Barta's bound for the XXZ model on a polyhedron of 20 triangles and 6 quadrilaterals

For 18 spins 1/2, H = Σ (−SᵢˣSⱼˣ − SᵢʸSⱼʸ − 0.5 SᵢᶻSⱼᶻ) over 42 bonds: the path 1–2–…–18, 1–3, 1–4, 1–5, 2–5, 2–6, 3–6, 3–16, 4–12, 4–18, 5–9, 6–8, 7–14, 7–15, 7–16, 8–10, 8–13, 9–11, 9–12, 10–13, 11–13, 12–18, 14–17, 14–18, 15–17, 16–18. Bound the lowest energy E with total Sᶻ = 0, and the step from E to the lowest energy with Sᶻ = 1.

Bounds are rounded outwards (lower ones down, upper ones up) unless marked “about”, and the stars' minima are rounded down. Errors and the step's range come from the printed bounds.

Every exchange element is −1/2, though the graph has odd loops, so E ≥ min Hψ/ψ for any ψ > 0 on the 48,620 configurations with 9 spins down. If a counts antiparallel bonds, ψ = 1 has Hψ/ψ = −5.25 − 0.25a. As a is at most 30 and averages 42×2×9×9/(18×17) = 378/17, −12.75 ≤ E ≤ −10.808.

Take ψ = tᵃ with t = 1.05. Exchanging an antiparallel bond's spins adds −½t^(the change in a) to the diagonal energy. The worst configuration at 11 of the 21 values of a:
a | configurations | down spins of the worst | Hψ/ψ
30 | 132 | {2,4,5,8,10,12,14,15,16} | 2.25 − ½(4 + 6t⁻¹ + 5t⁻² + 4t⁻³ + 11t⁻⁴) ≥ −11.128
28 | 708 | {2,3,4,7,8,9,11,14,17} | 1.75 − ½(7 + 10t⁻¹ + 9t⁻² + 2t⁻³) ≥ −11.458
26 | 3216 | {2,3,4,7,9,10,12,14,15} | 1.25 − ½(t² + 2t + 13 + 8t⁻¹ + 2t⁻²) ≥ −11.568
24 | 6032 | {1,3,4,7,8,9,11,14,15} | 0.75 − ½(6t² + 4t + 9 + 4t⁻¹ + t⁻²) ≥ −11.516
22 | 6744 | {1,3,4,7,8,9,10,14,15} | 0.25 − ½(11t² + 6t + 5) ≥ −11.464
20 | 4524 | {1,4,5,7,9,11,12,14,15} | −0.25 − ½(3t⁴ + 4t³ + 9t² + 2t + 2) ≥ −11.400
18 | 1948 | {1,2,5,9,10,11,13,14,15} | −0.75 − ½(3t⁴ + 7t³ + 5t² + 2t + 1) ≥ −10.932
16 | 744 | {1,2,3,6,7,8,10,13,14} | −1.25 − ½(2t⁶ + 5t⁴ + 6t³ + t² + 2t) ≥ −10.703
14 | 300 | {1,2,4…10} | −1.75 − ½(t⁶ + 4t⁴ + 3t³ + 3t² + 2t + t⁻²) ≥ −9.745
12 | 60 | {1…6,8,10,13} | −2.25 − ½(t⁸ + 2t⁶ + 4t⁴ + 3t² + 2t) ≥ −9.464
10 | 12 | {1…6,8,9,10} | −2.75 − ½(t⁸ + 2t⁶ + 4t⁴ + 2t³ + t²) ≥ −8.969
The other values of a give at least −11.536, so E ≥ −11.568. Raising t worsens the row a = 24, and lowering it a = 26. Numerically, those values of a hold 16% and 11% of the true state's weight.

For comparison, a star of d bonds with Sᶻ = m has its lowest level at −Δ/4 − ½√((d+1)²/4 + (Δ² − 1)m²) if |m| ≤ (d − 1)/2, where Δ = −0.5 is the zz coupling. Its polarized states, at Δd/4, lie higher. H is half the sum of the stars of 4 and 5 bonds around every site, with the minima 0.125 − ½√(2.5² − 0.75×0.5²) and 0.125 − 6/4, so E ≥ ½(−6×1.107 − 12×1.375) = −11.571.

The eigenvector certifies −11.00400 ≤ E ≤ −11.00399. Barta's and Rayleigh's bounds, each optimized, with parameters counted after symmetry and errors relative to that upper end:
  tᵃ (1 parameter, 0.1 s): −11.554 (5.0%) and −10.952 (0.47%)
  a factor per bond (6 parameters, 0.2 s): −11.519 (4.7%) and −10.965 (0.35%)
  + pairs at distance 2 (13 parameters, 0.3 s): −11.163 (1.4%) and −11.0025 (0.014%)
  + all pairs (17 parameters, 0.3 s): −11.066 (0.56%) and −11.00378 (0.0019%)
Rayleigh's best t is about 1.070, and at its unrounded value Barta's bound is about −12.0.

With 8 spins down, such functions give [−10.993, −10.93087]. So by them alone the step lies between −10.993 + 11.00378 = 0.01078 and −10.93087 + 11.066 = 0.13513. That sector's eigenvector certifies [−10.93109, −10.93108], and the two eigenvectors narrow the difference to [0.0729, 0.07292].